Relaxation rate of a birth–death process with inflow

A count n = 0, 1, 2, … rises by one at rate b(n) = 8 (inflow) and falls by one at rate d(n) = 0.2n(n − 1) + 16 min(n, 1) (pairwise competition + service). Bound the generator's gap Δ, with no cut-off on n.

Bounds are rounded outwards (lower ones down, upper ones up), and the constant B in Hardy's inequality is rounded up. Percentages come from the printed bounds.

For any observable f, the differences f(n+1) − f(n) decay under a tridiagonal matrix whose row n is −d(n), a(n) = b(n) + d(n+1), −b(n+1). Constants drop out, so its lowest level is Δ. A positive trial vector with successive ratios v(n) gives Chen's Barta-type bound Δ ≥ inf κ(n), κ = a(n) − d(n)/v(n−1) − b(n+1)v(n).
With v = 1, κ = 0.4n for n ≥ 1, and runs 16, 0.4, 0.8, 1.2, 1.6, 2, …. Its least value is at n = 1, so Δ ≥ 2/5.
With v = 7/5, κ = (2n² + 12n + 48)/35 for n ≥ 1, and runs 12.8, 62/35, 16/7, 102/35, 128/35, 158/35, …. Its least value is at n = 1, so Δ ≥ 62/35.

From π(n+1)/π(n) = b(n)/d(n+1), the equilibrium π runs 0.516, 0.258, 0.126, 0.059, 0.025, 0.010, 0.0037, …, with median 0. Hardy's inequality gives Δ ≥ 1/(4B), where B is the largest product of a tail's probability and the resistance Σ1/(πb) between it and the median. From the unrounded π, the largest is 0.0996 × 1.72 for n ≥ 3. So Δ ≥ 1/(4 × 0.172) ≥ 1.45.

To force κ ≥ x, take p(n) = b(n+1)v(n) from the pivots p(n) = a(n) − x − b(n)d(n)/p(n−1):
n | b | d | a | p at x = 4.1, rounded down | at 4.2, up
0 | 8 | 0 | 24 | 19.9 | 19.8
1 | 8 | 16 | 24.4 | 13.8 | 13.8
2 | 8 | 16.4 | 25.2 | 11.5 | 11.5
3 | 8 | 17.2 | 26.4 | 10.3 | 10.3
4 | 8 | 18.4 | 28 | 9.6 | 9.51
5 | 8 | 20 | 30 | 9.23 | 8.98
6 | 8 | 22 | 32.4 | 9.23 | 8.61
7 | 8 | 24.4 | 35.2 | 9.95 | 8.33
8 | 8 | 27.2 | 38.4 | – | 8.08
9 | 8 | 30.4 | 42 | – | 7.71
10 | 8 | 34 | 46 | – | 6.53
11 | 8 | 38 | 50.4 | – | −0.354
As p(7) ≥ (6/5)b(8), continue with v = 6/5. Then κ(8 + j) − 4.1 ≥ (j² + 27j + 61)/30 ≥ 0, so Δ ≥ 4.1. The pivot −0.354 shows that a finite block has a level at or below 4.2, so Δ ≤ 4.2.

The same two tests, with x optimized:
pivots kept | tail v | Δ ≥ | Δ ≤ | width over the best upper bound | seconds
2 | 10/7 | 2.29 | 12.9 | 254% | 0.02
4 | 13/9 | 3.70 | 6.30 | 62% | 0.03
6 | 7/6 | 4.134 | 4.67 | 13% | 0.02
8 | 11/10 | 4.1639 | 4.255 | 2.2% | 0.02
10 | 51/50 | 4.17125 | 4.1795 | 0.20% | 0.02
12 | 1 | 4.17143 | 4.17187 | 0.011% | 0.03
14 | 1 | 4.17144 | 4.17146 | <0.001% | 0.03

So 4.17144 ≤ Δ ≤ 4.17146, a width of under 0.001% of the upper bound. Hardy reaches 35% of that bound, and v = 7/5 reaches 42%. The test function n has ⟨b⟩/Var n ≈ 8.00/1.41, about 1.36 times that bound (uncertified).